Local energies of the spin-1 Heisenberg chain with single-ion anisotropy

Each site n ∈ ℤ has a spin Sₙ of length 1 (ħ = 1), and

H = Σₙ [Sₙ·Sₙ₊₁ − (Sᶻₙ)²].

Bound the ground-state energy per site, e, by Barta's inequality with Jastrow functions.

Bounds are rounded outwards (lower ones down, upper ones and ⟨H⟩ up), but values after ≈ are rounded to the nearest. Gaps come from the printed bounds.

Turning S₁, S₃, … by π about z leaves no positive off-diagonal element. The ground state is then nonnegative, so for any ψ > 0, e is an average of the local energy Hψ/ψ per site over configurations, and at least its minimum. For spins of length s and z component m, put ψ = φ Π √binomial(2s, s + m). A step from m to m ± 1 then contributes s ∓ m in place of a square root. In patterns, +, 0 and − are m = 1, 0 and −1.

For φ = 1 the local energy is 0 on the repeated pattern +, −1 on 0, −1.5 on +0, −4 on +−, −8/3 on ++− and −2.75 on +0+−, and a search of all patterns finds nothing lower than −4.

For φ = Πₙ u^((Sᶻₙ)²), lowering Sᶻₙ and raising Sᶻₙ₊₁ multiplies φ by u^(−2Sᶻₙ + 2Sᶻₙ₊₁ + 2) (with the values before the move).

pattern | local energy | at u = 5/3
+ | 0 | 0.0000
0 | −u² | −2.7778
+0 | −1.5 | −1.5000
+− | −2 − 2u⁻² | −2.7200
+000 | −0.75 − 0.5u² | −2.1389

Each piece of the local energy depends on at most two consecutive spins, so a configuration is a path through overlapping words, and the lowest is a cycle. The table shows a few, including the lowest from a search of them all, the pattern 0, so e ≥ −25/9 ≈ −2.7778. In units of 1/225, the pieces that depend on a word's last spin and on none later add up to 0 on ++, −225 on +0, −612 on +−, −450 on 0+, −625 on 00, −450 on 0−, −612 on −+, −225 on −0, 0 on −−. Each is at least −625.

For φ = Πₙ u^((Sᶻₙ)²) v^(SᶻₙSᶻₙ₊₁), lowering Sᶻₙ and raising Sᶻₙ₊₁ multiplies φ by u^(−2Sᶻₙ + 2Sᶻₙ₊₁ + 2) v^(−Sᶻₙ₋₁ + Sᶻₙ − Sᶻₙ₊₁ + Sᶻₙ₊₂ − 1).

pattern | local energy | at u = 7/6, v = 3/5
+ | 0 | 0.0000
0 | −u²v⁻¹ | −2.2685
+0 | −0.5 − v | −1.1000
+− | −2 − 2u⁻²v³ | −2.3174
++−− | −1 − u⁻²v⁻¹ | −2.2245
++0−−0 | −1/3 − (2/3)v⁻² | −2.1852

With words of four spins, the search finds no cycle below the pattern +−, so e ≥ −2.3174.

For φ = Πₙ u^((Sᶻₙ)²) v^(SᶻₙSᶻₙ₊₁) w^(SᶻₙSᶻₙ₊₂) t^(SᶻₙSᶻₙ₊₃), lowering Sᶻₙ and raising Sᶻₙ₊₁ multiplies φ by u^(−2Sᶻₙ + 2Sᶻₙ₊₁ + 2) v^(−Sᶻₙ₋₁ + Sᶻₙ − Sᶻₙ₊₁ + Sᶻₙ₊₂ − 1) w^(−Sᶻₙ₋₂ + Sᶻₙ₋₁ − Sᶻₙ₊₂ + Sᶻₙ₊₃) t^(−Sᶻₙ₋₃ + Sᶻₙ₋₂ − Sᶻₙ₊₃ + Sᶻₙ₊₄).

pattern | local energy | at u = 14/13, v = 8/15, w = 14/15, t = 13/14
+ | 0 | 0.0000
0 | −u²v⁻¹ | −2.1746
+0 | −0.5 − vw⁻²t² | −1.0279
+− | −2 − 2u⁻²v³w⁻⁴t⁴ | −2.25631
++−− | −1 − u⁻²v⁻¹w⁴ | −2.2268
++0−−0 | −1/3 − (2/3)v⁻²wt² | −2.2195
++−−+− | −4/3 − (1/3)(u⁻²v⁻¹w⁴t⁻⁴ + u⁻²v³t⁻⁴) − (2/3)u⁻²v | −2.2486

With words of eight spins, the search finds no cycle below the pattern +−, so e ≥ −2.2564.

A matrix-product state of bond dimension 32 gives e ≤ −2.214. Each row below optimizes one factor for every product of z components of its type and of even degree. The factors printed above were simplified, so a row of the same type can do better. A gap is the distance to −2.214 as a fraction of that bound's depth below the infinite-temperature energy of −2/3.

products | factors | e ≥ | gap | some lowest patterns | ⟨H⟩ in ψ | time
one site | 1 | −2.733 | 34% | 0, +− | −1.516 | 0.01 s
pairs, distance ≤ 1 | 2 | −2.296 | 5.3% | 0, +−, ++0−−0 | −1.984 | 0.01 s
pairs, distance ≤ 2 | 3 | −2.294 | 5.2% | 0, +−, ++−− | −1.840 | 0.01 s
pairs, distance ≤ 3 | 4 | −2.254 | 2.6% | +−, ++−−, ++0−−0 | −2.012 | 0.04 s
pairs, distance ≤ 4 | 5 | −2.251 | 2.4% | +−, ++−−, ++−−+− | not computed | 0.4 s
degree ≤ 4, distance ≤ 2 | 8 | −2.272 | 3.7% | 0, +−, ++−− | −1.883 | 0.04 s
degree ≤ 4, distance ≤ 3 | 17 | −2.236 | 1.4% | +−, +++−−−, ++−−+− | −2.083 | 0.2 s

So local energies and that state give −2.236 ≤ e ≤ −2.214. The lower bound comes from the optimized factors of the row “degree ≤ 4, distance ≤ 3”, by a separate certificate that is not printed. For comparison, locally translation-invariant density matrices on five spins give e ≥ −2.232 (0.3 s), a gap of 0.018, which is 1.2 times narrower than the 0.022 of local energies. Altogether, with those density matrices, −2.232 ≤ e ≤ −2.214.